The Neumann gap of a polyomino of 25 squares

· · · · · A B ·
· · · · · C D E
F G H I J K L ·
· M N O P Q R S
T U · · V W X ·
Y · · · · · · ·

With ∂ψ/∂n = 0 on the boundary of these 25 unit squares, the continuum −∇² has λ₁ = 0. Bound λ₂. Refine the bounds with high-order elements.

Bounds are rounded outwards (lower ones down, upper ones up). Widths come from the printed bounds.

Let m be the mean of ψ on a square. Over adjacent pairs, Σ(m − m′)² ≤ ∫|∇ψ|², and the variance within the squares is at most ∫|∇ψ|²/π². Adding the variances between and within them gives 1/λ₂ ≤ 1/a + 1/π², where a is the gap of the squares' graph Laplacian.

Dropping BD, DL, GM, HN, IO, KQ, LR, VW and WX leaves a tree. Join every pair of squares by its path. By Cauchy–Schwarz, 25/a is at most the largest total length of the paths through one link.

link | smaller side | sizes | each side's summed distances to it | total length
JP | ABCDEFGHIJKL | 12, 13 | 29, 33 | 12×13 + 13×29 + 12×33 = 929
JK | ABCDEKL | 7, 18 | 12, 56 | 7×18 + 18×12 + 7×56 = 734
OP | MNOTUY | 6, 19 | 15, 53 | 6×19 + 19×15 + 6×53 = 717
NO | MNTUY | 5, 20 | 10, 72 | 5×20 + 20×10 + 5×72 = 660
CK | ABCDE | 5, 20 | 6, 75 | 5×20 + 20×6 + 5×75 = 595
MN | MTUY | 4, 21 | 6, 92 | 4×21 + 21×6 + 4×92 = 578
PQ | QRSWX | 5, 20 | 6, 63 | 5×20 + 20×6 + 5×63 = 535
MU | TUY | 3, 22 | 3, 113 | 3×22 + 22×3 + 3×113 = 471
IJ | FGHI | 4, 21 | 6, 65 | 4×21 + 21×6 + 4×65 = 470
HI | FGH | 3, 22 | 3, 86 | 3×22 + 22×3 + 3×86 = 390
QR | RSX | 3, 22 | 2, 84 | 3×22 + 22×2 + 3×84 = 362
TU | TY | 2, 23 | 1, 135 | 2×23 + 23×1 + 2×135 = 339
GH | FG | 2, 23 | 1, 108 | 2×23 + 23×1 + 2×108 = 285
AC | AB | 2, 23 | 1, 98 | 2×23 + 23×1 + 2×98 = 265
CD | DE | 2, 23 | 1, 98 | 2×23 + 23×1 + 2×98 = 265
TY | Y | 1, 24 | 0, 158 | 24 + 158 = 182
FG | F | 1, 24 | 0, 131 | 24 + 131 = 155
AB | B | 1, 24 | 0, 121 | 24 + 121 = 145
DE | E | 1, 24 | 0, 121 | 24 + 121 = 145
RS | S | 1, 24 | 0, 107 | 24 + 107 = 131
RX | X | 1, 24 | 0, 107 | 24 + 107 = 131
QW | W | 1, 24 | 0, 88 | 24 + 88 = 112
KL | L | 1, 24 | 0, 85 | 24 + 85 = 109
PV | V | 1, 24 | 0, 73 | 24 + 73 = 97

So a ≥ 25/929 and λ₂ ≥ 0.0268. The full Laplacian has the diagonal (2, 2, 3, 4, 1, 1, 3, 3, 3, 3, 4, 3, 3, 3, 3, 4, 4, 4, 1, 2, 2, 2, 3, 2, 1). With 0.0866 taken off it, the pivots are 1.91, 1.39, 2.19, 2.33, 0.485, 0.913, 1.82, 2.36, 2.49, 2.51, 2.74, 1.28, 2.21, 1.66, 1.46, 2.28, 2.48, 2.06, 0.429, 1.91, 0.282, 0.234, −19.8, 3.46, 1.1×10⁻⁵. Only W's is negative, so a > 0.0866 and λ₂ ≥ 0.0858. From above, try a bilinear ψ with these corner values:

  ·   ·   ·   ·   · −14 −14 −14   ·
  ·   ·   ·   ·   · −13 −13 −14 −14
 17  16  12   7   0  −8 −11 −13 −14
 17  16  13   7   0  −6  −9 −11 −11
 23  20  16   7  −2  −6  −8 −10 −11
 23  22  20   ·  −5  −6  −8  −9   ·
 24  24   ·   ·   ·   ·   ·   ·   ·

Summed from A to Y, ∫|∇ψ|² = (6 + 4 + 96 + 28 + 4 + 6 + 76 + 184 + 294 + 304 + 78 + 48 + 148 + 360 + 394 + 160 + 40 + 30 + 4 + 34 + 112 + 60 + 24 + 16 + 16)/6 = 421, ∫ψ² = (6564 + 6808 + 4602 + 5866 + 6808 + 9804 + 7348 + 3514 + 588 + 592 + 2640 + 4380 + 9580 + 4338 + 520 + 520 + 1912 + 3264 + 4162 + 17440 + 13744 + 840 + 1776 + 2764 + 19468)/36 = 7769/2 and ∫ψ = −3/4. Without its mean, ψ gives λ₂ ≤ 0.109. On triangles of diameter h, Crouzeix–Raviart elements with Liu's correction, and conforming linear ones, give these lower and upper bounds:

h | edges | lower | upper | width/upper | time
1 | 167 | 0.093 | 0.109 | 15% | 20 ms
1/2 | 634 | 0.0974 | 0.1033 | 5.7% | 30 ms
1/4 | 2468 | 0.0990 | 0.1014 | 2.4% | 70 ms
1/8 | 9736 | 0.09975 | 0.10067 | 0.91% | 0.6 s (also bounding λ₃ to λ₆)

The finest mesh also proves λ₃ ≥ ρ = 0.328. For a normalized trial state u of energy Λ < ρ and a field σ with div σ = −Λu and σ·n = 0 on the walls, let η² = ∫|σ − ∇u|². Lehmann–Goerisch gives 1/λ₂ ≤ 1/Λ + ρη²/(Λ²(ρ − Λ)).

degree | triangles | η² | lower | upper Λ | width/upper | time
2 | 100 | 0.00174 | 0.0989 | 0.10144 | 2.5% | 30 ms
3 | 340, graded | 2.3×10⁻⁵ | 0.100185 | 0.100219 | 0.034% | 70 ms
4 | 580, graded | 6.5×10⁻⁷ | 0.10020123 | 0.10020217 | 0.00094% | 0.2 s